Bounds on the magnetization of the ionic Hubbard model on the dimerized chain at n = 1

Spin-½ electrons move on an infinite one-dimensional lattice with sites A and B in each cell. Each cell's bonds, with the far end's cell offset in brackets, are of two types:
  α (strong): A–B, with t = 1
  β (weak): B–A(1), with t = 0.7
Each site has two bonds.

  H = −Σ_bonds t T_ij + Σ_sites [(U/2) q_i² + ε q_i],

with T_ij = Σ_σ (c†_iσ c_jσ + h.c.) and q_i = n_i − 1. Here U = 6; ε = −0.5 on A; ε = 0.5 on B. There is n = 1 electron per site. Let m be twice the total Sᶻ per site, and e(m) the lowest energy per site at that m. How large can m be in a ground state, with and without a field term −b m?

Bounds are rounded outwards (lower ones down, upper ones up), and the lines' intercepts down. Percentages come from the printed numbers, and the percentage of saturation is rounded up.

Lower bounds come from Anderson's argument. In a symmetry-averaged state equivalent terms have equal means, so one cell of H − μ Σ q_i − 2bSᶻ has the same mean as any cluster operator h with the same total coefficient for each type of term. That mean is at least the lowest level of h over all particle numbers. The coefficients are optimized on the sites A0 B0 A1 B1, and then on A0 B0 A1 B1 A2 B2 A3, there with T_ij and S_i·S_j allowed on further pairs (S_i the spin at i), in 6 s a point. Sites are named by position, so B1 is site B of cell 1. Upper bounds are from matrix-product states of bond dimension up to 56. The gap between the two is given relative to the energy 0.3577 that the lowest trial state gains over uncorrelated sites, filled at random so as to minimize just the on-site terms. These have energy 0.

At m = 1/4, with sites numbered from 1 as listed, the coefficients on four sites, at μ = 0 and b = 0.29, round to
  h = −0.5 T_12 − 0.5 T_34 − 0.7 T_23 + 0.13 q_1² + 2.87 q_3² + 2.87 q_2² + 0.13 q_4² − 0.04 q_1 − 0.46 q_3 + 0.46 q_2 + 0.04 q_4 − 0.21 Sᶻ_1 − 0.37 Sᶻ_3 − 0.38 Sᶻ_2 − 0.2 Sᶻ_4.
With 0, 1, 2, … electrons the lowest levels are about 6.00, 2.04, −0.30, −0.68, −0.801, −0.68, −0.30, 2.04, 6.00. The proved minimum gives e ≥ [−0.8006 + 0.29 × 0.5]/2 = −0.3278. A separate certificate, not shown, has less rounded coefficients, and its own minimum over all particle numbers gives −0.3274.

At m = 3/4, the coefficients on four sites, at μ = 0 and b = 0.49, round to
  h = −0.5 T_12 − 0.5 T_34 − 0.7 T_23 + 0.13 q_1² + 2.87 q_3² + 2.87 q_2² + 0.13 q_4² − 0.06 q_1 − 0.44 q_3 + 0.44 q_2 + 0.06 q_4 − 0.32 Sᶻ_1 − 0.66 Sᶻ_3 − 0.66 Sᶻ_2 − 0.32 Sᶻ_4.
The levels are about 6.00, 1.91, −0.58, −0.83, −0.981, −0.83, −0.58, 1.91, 6.00. The proved minimum gives e ≥ [−0.9808 + 0.49 × 1.5]/2 = −0.1229. A separate certificate with less rounded coefficients gives −0.1228.

The table's other lower bounds, including all those on 7 sites, come from separate certificates that are not shown. Unless stated otherwise, what follows uses the better lower bound in each row. Full polarization is m = 1. Each certificate holds at every m, as a line of slope b below e(m).
m | lower bound, 4 sites | lower bound, 7 sites | upper bound | gap | the better bound's line
0 | −0.3891 | −0.3590 | −0.3577 | 0.36% | −0.359
1/4 | −0.3274 | −0.3075 | −0.3021 | 1.5% | −0.375 + 0.27m
1/3 | −0.3023 | −0.2834 | −0.2782 | 1.5% | −0.3858 + 0.307m
1/2 | −0.2454 | −0.2243 | −0.2204 | 1.1% | −0.4243 + 0.4m
2/3 | −0.1637 | −0.1547 | −0.1521 | 0.73% | −0.4434 + 0.433m
3/4 | −0.1228 | −0.1171 | −0.1153 | 0.50% | −0.4681 + 0.468m
The fully polarized state is a single product state, with e(1) = 0 exactly.

Without a field, no line may lie above a trial energy at the ground state's m. Here the state with m = 0 reaches −0.3577, so m ≤ (−0.3577 + 0.3750)/0.27 ≤ 0.07. That is 7% of saturation at most. By convexity and spin reversal e(0) is the minimum, so full polarization costs at least 0.0000 + 0.3577 = 0.3577 and at most 0.0000 + 0.3590 = 0.359 per site. To beat the state with m = 3/4, saturation needs b ≥ (0.0000 + 0.1153)/0.25 ≥ 0.461.

In a field, m minimizes e − bm. A line a + sm and a trial value Φ of e − bm then require a + (s − b)m ≤ Φ.
  At b = 0.1 the state with m = 0 reaches −0.3577, so m ≤ (−0.3577 + 0.3750)/(0.27 − 0.1) ≤ 0.11.
  At b = 0.18 the state with m = 0 reaches −0.3577, so m ≤ (−0.3577 + 0.3750)/(0.27 − 0.18) ≤ 0.20.
  At b = 0.28 the state with m = 1/4 reaches −0.3721, so m ≥ (−0.3721 + 0.3590)/(0 − 0.28) ≥ 0.04 and m ≤ (−0.3721 + 0.4243)/(0.4 − 0.28) ≤ 0.44.
  At b = 0.38 the state with m = 1/2 reaches −0.4104, so m ≥ (−0.4104 + 0.3858)/(0.307 − 0.38) ≥ 0.33 and m ≤ (−0.4104 + 0.4434)/(0.433 − 0.38) ≤ 0.63.

Convexity also brackets the field that holds a given m between chords:
  m = 1/4: b ≥ (−0.3075 + 0.3577)/0.25 ≥ 0.20 and b ≤ (−0.2204 + 0.3075)/0.25 ≤ 0.35
  m = 1/3: b ≥ (−0.2834 + 0.3021)/(1/12) ≥ 0.22 and b ≤ (−0.2204 + 0.2834)/(1/6) ≤ 0.38
  m = 1/2: b ≥ (−0.2243 + 0.2782)/(1/6) ≥ 0.32 and b ≤ (−0.1521 + 0.2243)/(1/6) ≤ 0.44
  m = 2/3: b ≥ (−0.1547 + 0.2204)/(1/6) ≥ 0.39 and b ≤ (0.0000 + 0.1547)/(1/3) ≤ 0.47
  m = 3/4: b ≥ (−0.1171 + 0.1521)/(1/12) ≥ 0.42 and b ≤ (0.0000 + 0.1171)/0.25 ≤ 0.47